13 pairs in 20 random-matrix levels, with constant pairing

A grain has 20 twofold levels at ε₁, …, ε₂₀ = 0, 0.9, 1.2, 2.9, 3.4, 4.5, 5.7, 6.7, 7.6, 9.2, 10, 10.8, 11.7, 12.5, 13.5, 14.2, 16.1, 17.3, 17.6, 19. With b_i† creating a pair in level i and n_i = b_i†b_i = 0 or 1, H = Σ 2ε_i n_i − Σ G_ij b_i†b_j, where G_ij = 0.8 for all i and j. Bound the lowest energy E of 26 electrons that are all paired (77,520 states).

Bounds are rounded outwards (lower ones down, upper ones up). Gaps come from the printed numbers.

The best single filling of 13 levels gives E ≤ 149.2 − 10.4 = 138.8. Second-order perturbation theory lowers that by 0.8²/1.6 + 0.8²/3.4 + 0.8²/3.6 + 0.8²/5 + … (91 terms) ≈ 4.223, to 134.577, which the bounds below show to be over E. ⟨H⟩ is linear in the positive matrix P_ij = ⟨b_i†b_j⟩ of trace 13, and a single pair's energies are ≥ −4.97, 0.70, 2.11, 4.52, 6.35, …, so E ≥ 13·(−4.97) = −64.61. Yang's cap of 13·8/20 = 26/5 on P's eigenvalues gives E ≥ (26/5)·(−4.97) + (26/5)·0.70 + (13/5)·2.11 ≥ −16.72.

Projected BCS gives E ≤ 120.737 and diagonalization gives E ≤ 120.628, a gain of 18.172 on the single filling, and gaps are shares of that. Minimizing ⟨H⟩ under more and more conditions that every state obeys (⪰ 0 marks a Gram matrix) gives lower bounds:
(1) P ⪰ 0, ⟨n_i⟩ ≤ 1 and Σ⟨n_i⟩ = 13 (210 moments, 80 ms): E ≥ −26.347, gap 809%. This optimum has |P(1,2)| = 1.00, above √((1 − ⟨n₁⟩)(1 − ⟨n₂⟩)) = √((1 − 1.00)(1 − 1.00)), which (2) forbids.
(2) Holes, ⟨b_i b_j†⟩ ⪰ 0 (210 moments, 0.1 s): E ≥ 95.309, gap 139%.
(3) Positive density matrices for all 190 sets of two levels (400 moments, 0.6 s): E ≥ 95.309, no gain to these digits.
(4) ⟨n_i n_j⟩ ⪰ 0 and Σ_j ⟨n_i n_j⟩ = 13⟨n_i⟩ (400 moments, 0.5 s): E ≥ 120.104, gap 2.9%.
(5) The 40 matrices ⟨m b_i†b_j + (1 − m) b_j b_i†⟩ ⪰ 0, with m = n_k or 1 − n_k and i, j ≠ k (400 moments, 1 s): E ≥ 120.104, no gain to these digits.
At (5), dropping (2) gives 119.917, (3) gives 97.394 and (4) gives 110.254.

Some of the moments at some of these optima (uncertified), beside the trial states':
optimum | (1) | (2) | (4) | projected BCS | diagonalization
⟨n₁⟩ | 1.00 | 0.92 | 0.95 | 0.95 | 0.95
⟨n₁₀⟩ | 0.80 | 0.50 | 0.78 | 0.77 | 0.77
⟨n₁₁⟩ | 0.64 | 0.50 | 0.74 | 0.72 | 0.73
⟨n₁₂⟩ | 0.53 | 0.50 | 0.68 | 0.67 | 0.67
⟨n₁₃⟩ | 0.43 | 0.50 | 0.60 | 0.59 | 0.59
⟨n₁₄⟩ | 0.37 | 0.50 | 0.52 | 0.52 | 0.52
⟨n₁₅⟩ | 0.30 | 0.50 | 0.41 | 0.42 | 0.42
⟨n₁₆⟩ | 0.27 | 0.50 | 0.35 | 0.36 | 0.36
⟨n₁₇⟩ | 0.20 | 0.50 | 0.23 | 0.24 | 0.23
⟨n₂₀⟩ | 0.14 | 0.50 | 0.13 | 0.13 | 0.13
P(13,1) | 0.66 | 0.21 | 0.10 | 0.11 | 0.11
P(13,12) | 0.48 | 0.50 | 0.25 | 0.25 | 0.25
P(13,14) | 0.40 | 0.50 | 0.30 | 0.27 | 0.27
P(13,15) | 0.36 | 0.50 | 0.29 | 0.27 | 0.27
P(13,20) | 0.24 | 0.50 | 0.16 | 0.18 | 0.18
P's top eigenvalue | 13.00 | 7.14 | 3.52 | 3.52 | 3.51

So E is 120.104 to 120.628, with the lower bound from step (4), whose own certificate isn't printed. Other sectors are bounded by separate runs of step (5) and of the trial states. With levels 13 and 14 blocked by single electrons (energy 11.7 + 12.5) and twelve pairs in the rest, the total is 131.248 to 131.762. Breaking that pair changes the energy by 10.620 to 11.658, against 0.8 without interaction. With levels 12 and 14 blocked by single electrons (energy 10.8 + 12.5) and twelve pairs in the rest, the total is 131.606 to 132.100. Breaking that pair changes the energy by 10.978 to 11.996, against 1.7 without interaction.